Weighted Anderson clusters for the spin-1 Heisenberg J₁–J₂ chain with biquadratic exchange

Each site n ∈ ℤ has a spin Sₙ of length 1 (ħ = 1), and

H = Σₙ [Sₙ·Sₙ₊₁ + Sₙ·Sₙ₊₂ + 0.2 [(Sₙ·Sₙ₊₁)² + (Sₙ·Sₙ₊₂)²]].

Bound the ground-state energy per site, e, by sharing each coupling among its copies in a finite cluster, equally and then optimally.

Gaps come from the printed, rounded bounds.

If the translates of K add up to H, then e is at least K's lowest level. All bounds are verified and rounded outwards. On S₁S₂S₃, equal shares give

K = (1/2) (S₁·S₂ + S₂·S₃) + S₁·S₃ + (1/10) [(S₁·S₂)² + (S₂·S₃)²] + (1/5) (S₁·S₃)².

The sectors of K begin at −1.6 for total spin 0 (1 multiplet), −0.952 for 1 (3), −0.1 for 2 (2) and 2.4 for 3 (1). So e ≥ −1.6.

On S₁…S₄, equal shares give

K = (1/3) (S₁·S₂ + S₂·S₃ + S₃·S₄) + (1/2) (S₁·S₃ + S₂·S₄) + (1/15) [(S₁·S₂)² + (S₂·S₃)² + (S₃·S₄)²] + (1/10) [(S₁·S₃)² + (S₂·S₄)²].

For total spin 0, with S₁ + S₂ of length 0, 1 or 2, the matrix is [[−4/9, −2√3/5, 4√5/45], [−2√3/5, −2/3, −√15/15], [4√5/45, −√15/15, −22/45]]. The sectors of K begin at −1.264 for total spin 0 (3 multiplets), −1.096 for 1 (6), −0.430 for 2 (6), 11/15 ≈ 0.733 for 3 (3) and 2.4 for 4 (1). The lowest is a root of 1125λ³ + 1800λ² + 285λ − 244. So e ≥ −1.264.

The lowest multiplet has ⟨S₁·S₂⟩ = −1.38, ⟨S₂·S₃⟩ = 0.90 and ⟨S₃·S₄⟩ = −1.38; ⟨(S₁·S₂)²⟩ = 2.19, ⟨(S₂·S₃)²⟩ = 1.08 and ⟨(S₃·S₄)²⟩ = 2.19. To first order, moving part of a positive coupling to a copy with a higher mean raises the level. Optimizing and rounding gives

K = 0.32 S₁·S₂ + 0.36 S₂·S₃ + 0.32 S₃·S₄ + 0.5 S₁·S₃ + 0.5 S₂·S₄ + 0.14 (S₁·S₂)² − 0.08 (S₂·S₃)² + 0.14 (S₃·S₄)² + 0.1 (S₁·S₃)² + 0.1 (S₂·S₄)².

The sectors of K begin at −1.102 for total spin 0, −1.1183 for 1, −0.587 for 2, 0.76 for 3 and 2.4 for 4. So e ≥ −1.119. This cluster's −1.113 in the table below uses the shares before rounding.

Matrix-product states of bond dimension χ give e ≤ −0.592 (χ = 2), −0.745 (χ = 4), −0.797 (χ = 8), −0.838 (χ = 16), −0.847 (χ = 32) and −0.848 (χ = 48). The table has each cluster's lower bound with equal shares, that level's total spin, and the bound with optimized shares. A gap is the distance to −0.848 as a fraction of that bound's depth below the infinite-temperature energy of 8/15.

cluster | states | equal shares | total spin | gap | optimized | gap | time
S₁S₂S₃ | 27 | −1.6 | 0 | 54% | −1.6 | 54% | 0.01 s
S₁…S₄ | 81 | −1.264 | 0 | 30% | −1.113 | 19% | 0.03 s
S₁…S₅ | 243 | −1.163 | 0 | 23% | −0.974 | 9.1% | 0.09 s
S₁…S₆ | 729 | −1.111 | 0 | 19% | −0.950 | 7.4% | 0.5 s
S₁…S₇ | 2187 | −1.056 | 0 | 15% | −0.932 | 6.1% | 2 s
S₁…S₈ | 6561 | −1.024 | 0 | 13% | −0.904 | 4.1% | 4 s
S₁…S₉ | 19683 | −1.006 | 0 | 11% | −0.893 | 3.3% | 16 s

So −0.893 ≤ e ≤ −0.848. The lower bound comes from the row S₁…S₉, by a separate certificate that is not printed. Optimized, S₁…S₅ already beats the −1.006 of nine spins with equal shares. On S₁…S₇ optimizing gains 0.124. With the rest kept equal, reweighting Sₙ·Sₙ₊₁ and Sₙ·Sₙ₊₂ alone recovers 99.6% of the unrounded gain; (Sₙ·Sₙ₊₁)² and (Sₙ·Sₙ₊₂)² alone, 68% (separate gains need not add up).

On S₁…S₉, the rounded shares below, listed from left to right, prove e ≥ −0.898. This cluster's −0.893 in the table above uses the shares before rounding. At the optimum, some state of the lowest level gives all copies of a term one mean. The means are uncertified.

term | copies' means at equal shares | new shares | common mean at the optimum | trial state
Sₙ·Sₙ₊₁ | −1.25, −0.11, −0.27, −0.46, −0.46, −0.27, −0.11, −1.25 | 0.03, 0.1, 0.17, 0.2, 0.2, 0.17, 0.1, 0.03 | −0.467 | −0.417
Sₙ·Sₙ₊₂ | −1.06, −1.26, −1.11, −1.08, −1.11, −1.26, −1.06 | 0.08, 0.13, 0.18, 0.22, 0.18, 0.13, 0.08 | −1.063 | −1.069
(Sₙ·Sₙ₊₁)² | 1.88, 1.08, 1.30, 1.40, 1.40, 1.30, 1.08, 1.88 | 0.02, 0.01, 0.03, 0.04, 0.04, 0.03, 0.01, 0.02 | 1.306 | 1.350
(Sₙ·Sₙ₊₂)² | 1.46, 2.20, 1.91, 1.74, 1.91, 2.20, 1.46 | 0.02, 0.03, 0.03, 0.04, 0.03, 0.03, 0.02 | 1.881 | 1.838

Periodic rings have the uncertified energies per site −0.7717 for 8 sites (above [−0.893, −0.848]), −0.8513 for 9 (inside) and −0.8901 for 10 (inside).

With coupling J on (Sₙ·Sₙ₊₁)² and (Sₙ·Sₙ₊₂)², the cluster S₁…S₄ has these rounded best shares. The upper bounds use χ ≤ 16.

J | equal-share bound | shares of Sₙ·Sₙ₊₁ | Sₙ·Sₙ₊₂ | (Sₙ·Sₙ₊₁)² | (Sₙ·Sₙ₊₂)² | e ≥ | e ≤
0.1 | −1.724 | 0.25, 0.5, 0.25 | 0.5, 0.5 | 0, 0.1, 0 | 0.05, 0.05 | −1.496 | −1.151
0.3 | −0.846 | 0.343, 0.314, 0.343 | 0.5, 0.5 | 0.171, −0.042, 0.171 | 0.15, 0.15 | −0.812 | −0.525
0.4 | −0.588 | 0.36, 0.28, 0.36 | 0.5, 0.5 | 0.22, −0.04, 0.22 | 0.2, 0.2 | −0.536 | −0.242
0.6 | −0.110 | 0.41, 0.18, 0.41 | 0.5, 0.5 | 0.29, 0.02, 0.29 | 0.3, 0.3 | −0.008 | 0.272